Ground-state bootstrap of two planar rotors with chiral coupling

The angles φⱼ have period 2π, and nⱼ = −i ∂/∂φⱼ has no cut-off. H = n₁² + n₂² + V, with
  V = −2 cos 2φ₁ + 4 sin(φ₁ − φ₂) − 6 cos 2φ₂.
Bound the ground energy E₀ on both sides.

Bounds are rounded outwards (lower ones down, upper ones up). Gaps and growth factors come from the printed numbers.

The ground state is invariant under (φ₁, φ₂) → (−φ₁, −φ₂ + π) and (φ₁, φ₂) → (φ₁ + π, φ₂ + π). For an angle θ, write i[H, θ] = 2κm with [θ, m] = i, and V′ = i[m, V]. The stationarity of m sin tθ is the recursion 2κt⟨m cos tθ m⟩ = ⟨V′ sin tθ⟩ − ½κt³⟨cos tθ⟩. For instance, at t = 1:
  θ = 2φ₁: κ = 4, m = 0.5n₁, V′ = 2 sin 2φ₁ + 2 cos(φ₁ − φ₂)
    ⟨m cos θ m⟩ = 0.125 − 0.25⟨cos 2φ₁⟩ + 0.125⟨sin(φ₁ + φ₂)⟩ − 0.125⟨cos 4φ₁⟩ + 0.125⟨sin(3φ₁ − φ₂)⟩
  θ = φ₁ − φ₂: κ = 2, m = 0.5n₁ − 0.5n₂, V′ = 2 sin 2φ₁ + 4 cos(φ₁ − φ₂) − 6 sin 2φ₂
    ⟨m cos θ m⟩ = ⟨cos(φ₁ + φ₂)⟩ − 0.25⟨cos(φ₁ − φ₂)⟩ − 0.25⟨cos(3φ₁ − φ₂)⟩ + 0.5⟨sin(2φ₁ − 2φ₂)⟩ − 0.75⟨cos(φ₁ − 3φ₂)⟩
  θ = 2φ₂: κ = 4, m = 0.5n₂, V′ = −2 cos(φ₁ − φ₂) + 6 sin 2φ₂
    ⟨m cos θ m⟩ = 0.375 − 0.125⟨sin(φ₁ + φ₂)⟩ − 0.25⟨cos 2φ₂⟩ + 0.125⟨sin(φ₁ − 3φ₂)⟩ − 0.375⟨cos 4φ₂⟩

For a real periodic F, H is the local energy ε = (H exp F)/exp F plus a positive form in the operators ∂ⱼ − ∂ⱼF. Take
  F = 0.2 cos 2φ₁ − 0.6 sin(φ₁ − φ₂) + 0.7 cos 2φ₂
  ∂₁F = −0.4 sin 2φ₁ − 0.6 cos(φ₁ − φ₂)
  ∂₂F = 0.6 cos(φ₁ − φ₂) − 1.4 sin 2φ₂
  ε = −1.42 − 1.2 cos 2φ₁ + 0.6 sin(φ₁ + φ₂) + 2.8 sin(φ₁ − φ₂) − 3.2 cos 2φ₂ + 0.08 cos 4φ₁ − 0.24 sin(3φ₁ − φ₂) − 0.36 cos(2φ₁ − 2φ₂) − 0.84 sin(φ₁ − 3φ₂) + 0.98 cos 4φ₂
A sum of squares proves ε ≥ −5.9, so E₀ ≥ −5.9. With more harmonics,
  F = 0.31 cos 2φ₁ − 0.14 sin(φ₁ + φ₂) − 0.81 sin(φ₁ − φ₂) + 0.83 cos 2φ₂ + 0.04 sin(φ₁ − 3φ₂) − 0.03 cos 4φ₂
  ε = −2.2609 − 0.76 cos 2φ₁ + 0.5768 sin(φ₁ + φ₂) + 2.3264 sin(φ₁ − φ₂) − 2.3512 cos 2φ₂ + 0.1922 cos 4φ₁ − 0.0868 sin(3φ₁ + φ₂) − 0.5022 sin(3φ₁ − φ₂) − 0.0196 cos(2φ₁ + 2φ₂) − 0.6673 cos(2φ₁ − 2φ₂) − 0.3048 sin(φ₁ + 3φ₂) − 0.9614 sin(φ₁ − 3φ₂) + 0.8866 cos 4φ₂ + 0.0248 sin(3φ₁ − 3φ₂) + 0.1296 cos(2φ₁ − 4φ₂) + 0.0168 sin(φ₁ + 5φ₂) + 0.2964 sin(φ₁ − 5φ₂) − 0.1992 cos 6φ₂ − 0.008 cos(2φ₁ − 6φ₂) − 0.0144 sin(φ₁ − 7φ₂) + 0.0072 cos 8φ₂
Now ε ≥ −5.25, so E₀ ≥ −5.25.

At level L, an operator O combines products of up to L of V's exponentials, and of up to L − 1 with one nⱼ. Every state has ⟨O†O⟩ ≥ 0, and the ground state is stationary and has ⟨O†[H, O]⟩ ≥ 0 too. The least and greatest ⟨H⟩ that they allow bound E₀, by exactly checked semidefinite duals. The gap is from the lower bound to the best trial energy, relative to the zero-point energy, E₀ − min V ≈ 4.43.

L | operators | lower, from ⟨O†O⟩ alone | lower | upper | gap | seconds
1 | 9 | −5.39 | −5.25 | none | 0.10 | 0.09
2 | 35 | −4.860 | −4.820 | −3.26 | 0.0030 | 0.5
3 | 85 | −4.818 | −4.80684 | −4.48 | 2.7×10⁻⁵ | 6

Trial states give E₀ ≤ −4.63 (a product state) and E₀ ≤ −4.80672 (all |nⱼ| ≤ 15). With constraints left out at level 2:

restriction | lower | distance from the best trial energy grows by
no exponential multiplies an nⱼ | −4.92 | ×8.5
⟨O†[H, O]⟩ ≥ 0 only at level 1, stationarity kept | −4.855 | ×3.6
no product of two exponentials | −4.886 | ×6.0
no new operator uses 2φ₁ | −4.840 | ×2.5
no new operator uses φ₁ − φ₂ | −4.855 | ×3.6

The constraints bound other means too. The last two columns are uncertified.

mean of | certified at level 2, with ⟨H⟩ ≤ the trial energy | an optimum of ⟨O†O⟩ ≥ 0 at level 1 | product state
sin(φ₁ − φ₂) | [−0.637, −0.616] | −0.62 | −0.58
cos 2φ₁ | [−0.027, 0.015] | 0.099 | −0.073
cos 2φ₂ | [0.680, 0.708] | 0.70 | 0.73
n₁² | [0.353, 0.402] | 0.35 | 0.35
n₁n₂ | [−0.206, −0.165] | −0.18 | 0 within 10⁻⁴
n₂² | [1.42, 1.55] | 1.11 | 1.56

Second-order perturbation theory gives −9.00, which is provably too low. The harmonic approximation min V + ½Σω, with min V ≈ −9.238 and ω ≈ 3.65, 7.17, gives −3.828, which is provably too high.